Ground-state conditions on ⟨ZZ⟩ for the transverse-field Ising antiferromagnet on a six-coordinated trigonal net, J = (0.8, 1), h = 4

Spins 1/2 with Pauli matrices X, Y, Z sit on an infinite six-coordinated trigonal net. Its 3D cell has three sites (A1 to A3), and A1(1,0,0) is A1 shifted by (1,0,0) cells. Each cell's nine bonds form two symmetry classes:
class 1, J₁ = 0.8: A1–A1(1,0,0), A2–A2(0,0,1), A3–A3(0,1,0) (making chains)
class 2, J₂ = 1: A1–A2, A1–A2(−1,0,1), A1–A3, A1–A3(−1,1,0), A2–A3, A2–A3(0,1,−1) (making sheets)
H = Σ J ZᵢZⱼ − h Σ Xᵢ counts each bond once, with h = 4. Bound z₂, the mean of ⟨ZZ⟩ over the class-2 bonds, from both sides, for every periodic state that has the least energy per site, e.

Bounds and ranges are rounded outwards (lower ends down, upper ends up). Widths and percentages come from the printed numbers.

Let z₁, z₂ be the means of ⟨ZZ⟩ over each class and x that of ⟨X⟩ over the sites. Then e = 0.8 z₁ + 2z₂ − 4x. A ground state is stationary, ⟨[H, O]⟩ = 0 for any local O. It is also stable, ⟨P†[H, P]⟩ ≥ 0, as no local operator P can lower its energy (Bratteli–Kishimoto–Robinson). Both conditions are linear in the state, so they survive averaging over symmetries.

Call A1 site 0 and its neighbours A1(1,0,0), A1(−1,0,0), A2, A3, A2(−1,0,1), A3(−1,1,0) sites 1 to 6. Then
  [H, Z₀]/2i = 4Y₀
  [H, Y₀]/2i = −4Z₀ − 0.8 X₀Z₁ − 0.8 X₀Z₂ − X₀Z₃ − X₀Z₄ − X₀Z₅ − X₀Z₆
For P = aZ₀ + ibY₀, stability reads a²(4x) + 2ab(4) + b²(4x − 1.6 z₁ − 4z₂) ≥ 0 for all real a and b. So x > 0 and, since |⟨ZZ⟩| ≤ 1, the determinant gives 4x² + 5.6 x ≥ 4. That alone proves x ≥ 0.520.
Stationarity of Y₀Z₁, with equivalent strings merged, is
  −0.8 x + 4⟨Y₀Y₁⟩ − 4z₁ − 0.8 ⟨X₀Z₁Z₂⟩ − 2⟨X₀Z₁Z₃⟩ − 2⟨X₀Z₁Z₅⟩ = 0.

Any state bounds e from above. These repeat a unit along the given cell vectors, perhaps with commuting or disjoint gates on top, so that interval arithmetic can evaluate them on the infinite lattice.
optimized unit | repeated by | e ≤
three unentangled spins | (1,0,0) (0,1,0) (0,0,1) | −4 + 10⁻⁶
three spins with 9 commuting gates exp(−iθSᶻSᶻ), one a bond, in local axes | (1,0,0) (0,1,0) (0,0,1) | −4.1452
one 12-site cluster | (1,0,1) (1,0,−1) (0,2,0) | −4.0872
one 12-site cluster joined by four 3-site gates | (1,0,1) (1,0,−1) (0,2,0) | −4.1304

The matrix ⟨P†Q⟩ over any list of operators is positive semidefinite in every state. A ground state averaged over symmetries keeps its energy, so entries can be equated under translations and 12 point operations, and many vanish or coincide by spin symmetries and time reversal. Optimizing over the remaining entries, or moments, is a semidefinite program, whose dual certificate is verified in interval arithmetic. The list is centred on A1, with 1 included, and reach is the sum of an operator's sites' distances from the centre, in bonds. This positivity uses X, Y, Z to reach 2 (87); H's own bond strings to reach 4 (42); other Pauli strings on bonds to reach 2 (64). Stability uses X, Y, Z to reach 1 (21); bond strings to reach 2 (72). The equations come from those short products O of two listed operators whose commutator needs no new moment. Each row minimizes and maximizes z₂, and also e where no trial energy is assumed.
row | constraints | moments | equations | z₂ | width, of the possible 2 | e | seconds for z₂
1 | positivity, and e at most the unentangled state's | 745 | 0 | −0.239 to 0.019 | 13% | ≥ −4.1612 | 1
2 | positivity, and e at most the best trial state's | 745 | 0 | −0.157 to −0.074 | 4.2% | ≥ −4.1612 | 2
3 | positivity and stationarity, with no trial state | 745 | 9 | −0.334 to 0.710 | 52% | −4.1611 to 4.3037 | 1
4 | row 3, and stability for P on one site | 745 | 9 | −0.156 to −0.070 | 4.3% | −4.1611 to −4.0054 | 1
5 | row 3, and stability for sums of one-site operators | 745 | 9 | −0.129 to −0.096 | 1.7% | −4.1611 to −4.1219 | 1
6 | row 5, with bond strings in those sums | 1390 | 93 | −0.119 to −0.100 | 0.95% | −4.1610 to −4.1460 | 7
7 | row 6 without stationarity | 1390 | 0 | −0.129 to −0.097 | 1.6% | −4.1611 to −4.1443 | 6
8 | row 6, and e at most the best trial state's | 1390 | 93 | −0.119 to −0.100 | 0.95% | ≥ −4.1610 | 7
9 | row 8 with longer lists | 3482 | 134 | −0.116 to −0.103 | 0.65% | ≥ −4.1601 | 96

Row 9 takes three-spin products to reach 2 (405) for positivity. The trial energy alone (row 2) leaves a window of 0.083, stability and stationarity alone (row 6) leave 0.019, and together (row 8) they leave 0.019. With no wavefunction at all, the conditions prove e ≤ −4.1460, which beats every trial state here.

The rows' certificates aren't printed. Row 9 gives the best lower bound on e, and row 6 the best upper one. So −4.1601 ≤ e ≤ −4.1460, which is 0.1460 to 0.1601 below the unentangled state's −4. Diagonalizing 15 sites with periods (1,0,1) (1,−1,−1) (0,2,−1) gives an uncertified −4.1517.
The result is −0.116 ≤ z₂ ≤ −0.103, from row 9. The unentangled state has 0.000, which is ruled out, and the best trial state has −0.098, which is ruled out. Row 8 also bounds other symmetry-averaged means:
mean | proved range
z₁ | −0.141 to −0.094
x | 0.950 to 0.967
ZZ on A1–A2(−1,0,0) (2 steps apart) | 0.012 to 0.055
ZZ on A1–A2(−1,1,0) (2 steps apart) | −0.027 to 0.057
ZZ on A1–A1(0,1,0) (3 steps apart) | −0.095 to 0.049
ZZ on A1–A2(0,1,0) (3 steps apart) | −0.074 to 0.065

At other fields, row 6 needs no trial state to give:
h | z₂ | e | width of e's range, relative to its lower end
1 | −0.325 to −0.084 | −1.7413 to −1.2665 | 27%
2 | −0.278 to −0.138 | −2.3874 to −2.2246 | 6.8%
3 | −0.180 to −0.120 | −3.2246 to −3.1794 | 1.4%
5 | −0.093 to −0.085 | −5.1275 to −5.1208 | 0.13%
6 | −0.077 to −0.073 | −6.1061 to −6.1025 | 0.059%
8 | −0.059 to −0.056 | −8.0799 to −8.0785 | 0.017%